The total spin of the ground state of a Heisenberg magnet on the complete bipartite graph of 2 + 3 sites

Site i has spin sᵢ and spin vector Sᵢ (ħ = 1). How large can the total spin of a ground state be, and how much does a larger spin cost?
  (a) H = 3S₁·S₃ + 4S₁·S₄ + S₁·S₅ + 3S₂·S₃ + 4S₂·S₄ + 4S₂·S₅, with all spins 3/2
  (b) H = S₁·S₃ + 2S₁·S₄ + 2S₁·S₅ + 2S₂·S₃ + 2S₂·S₄ + S₂·S₅, with spin 3/2 on sites 1 and 2; 1/2 on sites 3, 4 and 5
  (c) H = S₁·S₃ + S₁·S₄ + S₁·S₅ + S₂·S₃ + S₂·S₄ + S₂·S₅, with spin 1 on sites 1 and 2; 1/2 on sites 3, 4 and 5

Bounds are rounded outwards (lower ones down, upper ones up). Percentages come from the rounded numbers as printed.

(a) First take the state with
  S₃ + S₄ + S₅ (spin 9/2) and S₁ + S₂ (spin 3) coupled to spin 3/2 up, with scalar product −33/2 and ⟨S₁ᶻ⟩ = ⟨S₂ᶻ⟩ = −9/10, ⟨S₃ᶻ⟩ = ⟨S₄ᶻ⟩ = ⟨S₅ᶻ⟩ = 11/10
In a group of sites at its largest spin p, Sᵢ acts as sᵢ/p times the group's spin, and an inner bond gives sᵢsⱼ. The moments follow from a rule: if spins p and q are coupled to total spin S with Sᶻ = S, the first has the mean z component [S(S+1) + p(p+1) − q(q+1)]/(2S + 2). This gives ⟨H⟩ = 3·(−11/4) + 4·(−11/4) − 11/4 + 3·(−11/4) + 4·(−11/4) + 4·(−11/4) = −209/4 = −52.25.

If the spins of two groups of sites add up to p ≥ q, the scalar product of their spin vectors is at least −q(p + 1). Two groups of sites whose spins add up to p and q have, at total spin S, a scalar product of at least [S(S+1) − p(p+1) − q(q+1)]/2. When a block's field μ equals one of its allowed values of S, S(S+1)/2 − μS is least there. A multiplet of spin 5/2 or more has a member with Σᵢ Sᵢᶻ ≥ 5/2. On it, write H as the sum of the left sides in
  (8/7)(−S₅ᶻ) ≥ −12/7
  (15/7)[S₂·S₅ − (S₂ + S₅)ᶻ] ≥ (15/7)[(2 − 2·(15/4))/2 − 1] = −225/28
  (6/7)[S₁·(S₃ + S₄) − (5/2)(S₁ + S₃ + S₄)ᶻ] ≥ (6/7)[(35/4 − 15/4 − 12)/2 − 25/4] = −117/14
  (6/7)S₂·(S₃ + S₄ + S₅) ≥ −(6/7)·(3/2)·(11/2) = −99/14
  S₄·(S₁ + S₂) ≥ −(3/2)·4 = −6
  (8/7)[(S₁ + S₂)·(S₃ + S₄) − (S₁ + S₂ + S₃ + S₄)ᶻ] ≥ (8/7)[(2 − 2·12)/2 − 1] = −96/7
  (S₁ + S₂)·(S₃ + S₄ + S₅) − (5/2)(S₁ + S₂ + S₃ + S₄ + S₅)ᶻ ≥ (35/4 − 12 − 99/4)/2 − 25/4 = −81/4
  (81/14)Σᵢ Sᵢᶻ ≥ 405/28
The shared terms add up: −8/7 − 15/7 − 1·(5/2) + 81/14 = 0 for S₅ᶻ; 15/7 + 6/7 + 1 = 4 for S₂·S₅; −15/7 − 8/7 − 1·(5/2) + 81/14 = 0 for S₂ᶻ; 6/7 + 8/7 + 1 = 3 for S₁·S₃, S₂·S₃; 6/7 + 1 + 8/7 + 1 = 4 for S₁·S₄, S₂·S₄; −(6/7)·(5/2) − 8/7 − 1·(5/2) + 81/14 = 0 for S₁ᶻ, S₃ᶻ, S₄ᶻ. So its energy is at least −1419/28 ≥ −50.6786.

Every ground state therefore has spin at most 3/2, and reaching spin 5/2 costs at least −1419/28 + 209/4 = 11/7 ≥ 1.5714. Numerically (uncertified) the two energies are −52.791 and −45.418, so that is 21% of the true cost.

(b) First take the state with
  S₃ + S₄ + S₅ (spin 3/2) and S₁ + S₂ (spin 3) coupled to spin 3/2 up, with scalar product −6 and ⟨S₁ᶻ⟩ = ⟨S₂ᶻ⟩ = 6/5, ⟨S₃ᶻ⟩ = ⟨S₄ᶻ⟩ = ⟨S₅ᶻ⟩ = −3/10
This gives ⟨H⟩ = −1 + 2·(−1) + 2·(−1) + 2·(−1) + 2·(−1) − 1 = −10.

A multiplet of spin 5/2 or more has a member with Σᵢ Sᵢᶻ ≥ 5/2. On it, write H as the sum of the left sides in
  (3/7)[S₁·S₅ − 2(S₁ + S₅)ᶻ] ≥ (3/7)[(6 − 15/4 − 3/4)/2 − 4] = −39/28
  (3/7)[S₂·S₃ − 2(S₂ + S₃)ᶻ] ≥ −39/28
  (4/7)[S₁·(S₄ + S₅) − (3/2)(S₁ + S₄ + S₅)ᶻ] ≥ (4/7)[(15/4 − 15/4 − 2)/2 − 9/4] = −13/7
  (4/7)[S₂·(S₃ + S₄) − (3/2)(S₂ + S₃ + S₄)ᶻ] ≥ −13/7
  (3/7)S₄·(S₁ + S₂) ≥ −(3/7)·(1/2)·4 = −6/7
  (S₁ + S₂)·(S₃ + S₄ + S₅) − (5/2)(S₁ + S₂ + S₃ + S₄ + S₅)ᶻ ≥ (35/4 − 12 − 15/4)/2 − 25/4 = −39/4
  (59/14)Σᵢ Sᵢᶻ ≥ 295/28
Here 3/7 + 4/7 + 1 = 2 for S₁·S₅, S₂·S₃; −(3/7)·2 − (4/7)·(3/2) − 1·(5/2) + 59/14 = 0 for S₁ᶻ, S₅ᶻ, S₂ᶻ, S₃ᶻ; 4/7 + 3/7 + 1 = 2 for S₁·S₄, S₂·S₄; −(4/7)·(3/2) − (4/7)·(3/2) − 1·(5/2) + 59/14 = 0 for S₄ᶻ. So its energy is at least −46/7 ≥ −6.5715.

Every ground state therefore has spin at most 3/2, and reaching spin 5/2 costs at least −46/7 + 10 = 24/7 ≥ 3.4285. Numerically the two energies are −10.149 and −6.033, so that is 83% of the true cost.

(c) First take the state with
  S₃ + S₄ + S₅ (spin 3/2) and S₁ + S₂ (spin 2) coupled to spin 1/2 up, with scalar product −9/2 and ⟨S₁ᶻ⟩ = ⟨S₂ᶻ⟩ = 1/2, ⟨S₃ᶻ⟩ = ⟨S₄ᶻ⟩ = ⟨S₅ᶻ⟩ = −1/6
This gives ⟨H⟩ = −3/4 − 3/4 − 3/4 − 3/4 − 3/4 − 3/4 = −9/2 = −4.5.

A multiplet of spin 3/2 or more has a member with Σᵢ Sᵢᶻ ≥ 3/2. On it, write H as the sum of the left sides in
  (S₁ + S₂)·(S₃ + S₄ + S₅) − (3/2)(S₁ + S₂ + S₃ + S₄ + S₅)ᶻ ≥ (15/4 − 6 − 15/4)/2 − 9/4 = −21/4
  (3/2)Σᵢ Sᵢᶻ ≥ 9/4
Here −1·(3/2) + 3/2 = 0 for S₁ᶻ, S₂ᶻ, S₃ᶻ, S₄ᶻ, S₅ᶻ. So its energy is at least −3.

Every ground state therefore has spin 1/2, and reaching spin 3/2 costs at least −3 + 9/2 = 3/2 = 1.5. Numerically the two energies are −4.500 and −3.000, so that is all of the true cost.